One electron on the bare nuclei of C₄H₄N₂O (SMILES Oc1ncccn1)

The 11 nuclei of C₄H₄N₂O are fixed by this idealized Z-matrix, in bohr and degrees:
O1
C2 O1 2.55
N3 C2 2.5 O1 114.5
C4 N3 2.55 C2 114.5 O1 180
C5 C4 2.6 N3 123.5 C2 0
C6 C5 2.6 C4 115.5 N3 0
N7 C6 2.55 C5 123.5 C4 0
H8 O1 1.85 C2 98.5 N3 0
H9 C4 2.05 N3 115.5 C2 180
H10 C5 2.05 C4 122 N3 180
H11 C6 2.05 C5 121.5 C4 180
One nonrelativistic electron in ℝ³ has H = −½Δ − Σ Zᵢ/rᵢ in atomic units. We enclose the deepest levels of this ion, C₄H₄N₂O⁴⁹⁺.

Bounds are rounded outwards (lower ones down, upper ones up). Percentages come from the printed numbers.

Near a nucleus Z, the other 10 attract by Φ + U₁ + U₂ + …, where the multipole Uₗ has the angular mean square (Mₗrˡ)²/(2l+1), so M₁ is the field. Its 1s level should be near e = −Z²/2 − Φ. Distances are shown rounded, but all sums use them unrounded.
O1: Φ = 6/2.55 + 7/4.25 + 6/6.54 + 6/7.57 + 6/6.58 + 7/4.31 + 1/1.85 + 1/8.14 + 1/9.62 + 1/8.19 ≈ 9.135, so e ≈ −41.135. The fields, 0.92 from C2, 0.39 from N3, 0.38 from N7, 0.29 from H8 and 6 more, combine to M₁ = 1.96; M₂ = 0.482 and M₃ = 0.194.
C2: Φ = 8/2.55 + 7/2.5 + 2×6/4.25 + 6/5.02 + 7/2.50 + 1/3.36 + 2×1/6.08 + 1/7.07 ≈ 13.518, so e ≈ −31.518. The fields, 1.2 from O1, 1.1 from N3, 1.1 from N7, 0.33 from C4 and 6 more, combine to M₁ = 0.540; M₂ = 0.811 and M₃ = 0.418.
N3: Φ = 8/4.25 + 6/2.5 + 6/2.55 + 6/4.54 + 6/5.13 + 7/4.51 + 1/3.89 + 1/3.90 + 1/6.39 + 1/7.18 ≈ 11.490, so e ≈ −35.990. The fields, 0.96 from C2, 0.92 from C4, 0.44 from O1, 0.34 from N7 and 6 more, combine to M₁ = 1.88; M₂ = 0.607 and M₃ = 0.253.
C4: Φ = 8/6.54 + 6/4.25 + 7/2.55 + 6/2.6 + 6/4.40 + 7/5.13 + 1/6.43 + 1/2.05 + 1/4.08 + 1/6.30 ≈ 11.464, so e ≈ −29.464. The fields, 1.1 from N3, 0.89 from C5, 0.33 from C2, 0.31 from C6 and 6 more, combine to M₁ = 1.71; M₂ = 0.594 and M₃ = 0.284.
C5: Φ = 8/7.57 + 6/5.02 + 2×7/4.54 + 2×6/2.6 + 1/8.03 + 1/4.06 + 1/2.05 + 1/4.07 ≈ 11.057, so e ≈ −29.057. The fields, 0.89 from C4, 0.89 from C6, 0.34 from N3, 0.34 from N7 and 6 more, combine to M₁ = 1.71; M₂ = 0.526 and M₃ = 0.255.
C6: Φ = 8/6.58 + 6/4.25 + 7/5.13 + 6/4.40 + 6/2.6 + 7/2.55 + 1/7.61 + 1/6.30 + 1/4.09 + 1/2.05 ≈ 11.431, so e ≈ −29.431. The fields, 1.1 from N7, 0.89 from C5, 0.33 from C2, 0.31 from C4 and 6 more, combine to M₁ = 1.71; M₂ = 0.591 and M₃ = 0.284.
N7: Φ = 8/4.31 + 6/2.50 + 7/4.51 + 6/5.13 + 6/4.54 + 6/2.55 + 1/5.67 + 1/7.18 + 1/6.40 + 1/3.89 ≈ 11.378, so e ≈ −35.878. The fields, 0.96 from C2, 0.92 from C6, 0.43 from O1, 0.34 from N3 and 6 more, combine to M₁ = 1.91; M₂ = 0.595 and M₃ = 0.257.

Cutting space into disjoint balls and their exterior, with Neumann conditions, lowers every level. For a nucleus alone in a ball of radius d, the slopes of hydrogen's regular s and p solutions at Zd give floors, in units of Z²: O (d = 0.7) has its first two levels above −0.503×64 and −0.181×64; N (d = 0.8) has its first two levels above −0.503×49 and −0.181×49; C (d = 0.8) has its first two levels above −0.509×36 and −0.193×36; H (d = 0.5) has no level under −3.056. In C2's ball the others attract by at most Σ Z/(distance − 0.8) ≈ 8/1.75 + 7/1.7 + 2×6/3.45 + 6/4.22 + 7/1.70 + 1/2.56 + 2×1/5.28 + 1/6.27, which rounds up to 18.7. The exterior's potential is harmonic, so it is lowest on some ball's surface. For each ball, here are that attraction, the floors under its first two levels, and the floor under the potential on its surface.
ball | others | first | second | surface
O1 | 11.4 | −43.6 | −23.0 | −22.9
C2 | 18.7 | −37.1 | −25.7 | −26.2
N3 | 15.2 | −39.9 | −24.1 | −24.0
C4 | 15.3 | −33.7 | −22.3 | −22.8
C5 | 14.6 | −33.0 | −21.6 | −22.1
C6 | 15.2 | −33.6 | −22.2 | −22.7
N7 | 15.0 | −39.7 | −23.9 | −23.8
H8 (the worst H) | 14.5 | −17.6 | – | −16.5
So at most 7 levels lie under ρ = −26.2, set by C2's surface, and the ground energy is at least −43.6, against −1250 for the united atom.

With that count, Temple's lower bound lies about σ²/(−26.2 − e) under the energy of a trial function with variance σ². A plain 1s has σ² ≈ M₁²/Z² + 9M₂²/2Z⁴ + 45M₃²/Z⁶. The factor 1 + Σ Uₗ(1/(lZ²) + r/((l+1)Z)), over l ≤ L, cancels those multipoles and gains about 9M₁²/4Z⁴ + 15M₂²/2Z⁶ + 525M₃²/8Z⁸.
O1: σ² ≈ 1.96²/64 + 0.482²/910 + 0.194²/5825 ≈ 0.060, and with every remainder bounded it is at most 0.061, costing 0.061/14.9 = 0.0041. Polarizing gains 0.0021 + 6.6×10⁻⁶ + 1.5×10⁻⁷, and leaves σ² ≤ 0.00041, 4.5×10⁻⁵, 3.6×10⁻⁵ for L = 1, 2, 3.
C2: σ² ≈ 0.540²/36 + 0.811²/288 + 0.418²/1037 ≈ 0.011, and with every remainder bounded it is at most 0.011, costing 0.011/5.32 = 0.0021. Polarizing gains 0.00051 + 0.00011 + 6.8×10⁻⁶, and leaves σ² ≤ 0.0027, 0.00023, 2.5×10⁻⁵ for L = 1, 2, 3.
N3: σ² ≈ 1.88²/49 + 0.607²/534 + 0.253²/2614 ≈ 0.073, and with every remainder bounded it is at most 0.073, costing 0.073/9.79 = 0.0075. Polarizing gains 0.0033 + 2.3×10⁻⁵ + 7.3×10⁻⁷, and leaves σ² ≤ 0.00086, 0.00013, 8.6×10⁻⁵ for L = 1, 2, 3.
C4: σ² ≈ 1.71²/36 + 0.594²/288 + 0.284²/1037 ≈ 0.083, and with every remainder bounded it is at most 0.084, costing 0.084/3.26 = 0.026. Polarizing gains 0.0051 + 5.7×10⁻⁵ + 3.2×10⁻⁶, and leaves σ² ≤ 0.0018, 0.00035, 0.00024 for L = 1, 2, 3.
C5: σ² ≈ 1.71²/36 + 0.526²/288 + 0.255²/1037 ≈ 0.082, and with every remainder bounded it is at most 0.083, costing 0.083/2.86 = 0.029. Polarizing gains 0.0051 + 4.4×10⁻⁵ + 2.5×10⁻⁶, and leaves σ² ≤ 0.0016, 0.00031, 0.00023 for L = 1, 2, 3.
C6: σ² ≈ 1.71²/36 + 0.591²/288 + 0.284²/1037 ≈ 0.083, and with every remainder bounded it is at most 0.084, costing 0.084/3.23 = 0.026. Polarizing gains 0.0051 + 5.6×10⁻⁵ + 3.2×10⁻⁶, and leaves σ² ≤ 0.0018, 0.00034, 0.00024 for L = 1, 2, 3.
N7: σ² ≈ 1.91²/49 + 0.595²/534 + 0.257²/2614 ≈ 0.075, and with every remainder bounded it is at most 0.076, costing 0.076/9.68 = 0.0079. Polarizing gains 0.0034 + 2.3×10⁻⁵ + 7.5×10⁻⁷, and leaves σ² ≤ 0.00084, 0.00013, 9.1×10⁻⁵ for L = 1, 2, 3.

Lehmann's method treats the 7 functions together: if (H−λ)(H−ρ) is negative on the span of m of them, m levels lie between λ and ρ. Terms between sites are bounded by Cauchy–Schwarz. This and Ritz's upper bounds take 1.0 s of interval arithmetic. The table has each level's enclosure without polarization, its widths before rounding as L grows, and the best enclosure.
level | near | L=0 | widths at L=1, 2, 3 | best | width/Φ
1 | O1 | [−41.1395, −41.1353] | 3×10⁻⁵, 3×10⁻⁶, 2×10⁻⁶ | [−41.137502, −41.137499] | 3×10⁻⁵%
2 | N3 | [−35.9977, −35.9902] | 9×10⁻⁵, 1×10⁻⁵, 8×10⁻⁶ | [−35.993543, −35.993535] | 7×10⁻⁵%
3 | N7 | [−35.8858, −35.8779] | 8×10⁻⁵, 1×10⁻⁵, 8×10⁻⁶ | [−35.881436, −35.881427] | 8×10⁻⁵%
4 | C2 | [−31.5201, −31.5180] | 0.0005, 4×10⁻⁵, 6×10⁻⁶ | [−31.518695, −31.518689] | 4×10⁻⁵%
5 | C4 | [−29.490, −29.463] | 0.0005, 0.0001, 7×10⁻⁵ | [−29.46894, −29.46886] | 0.0007%
6 | C6 | [−29.457, −29.430] | 0.0005, 0.0001, 7×10⁻⁵ | [−29.43603, −29.43595] | 0.0007%
7 | C5 | [−29.087, −29.057] | 0.0005, 0.0001, 8×10⁻⁵ | [−29.06232, −29.06223] | 0.0008%

The N levels spread over at least 0.112, from N3 up to N7. The C levels spread over at least 2.45, from C2 up to C5. To more digits C6's e is in [−29.4307837, −29.4307836], so level 6 lies between 0.00516 and 0.00525 below it. The balls' −43.6 was 6.0% too low.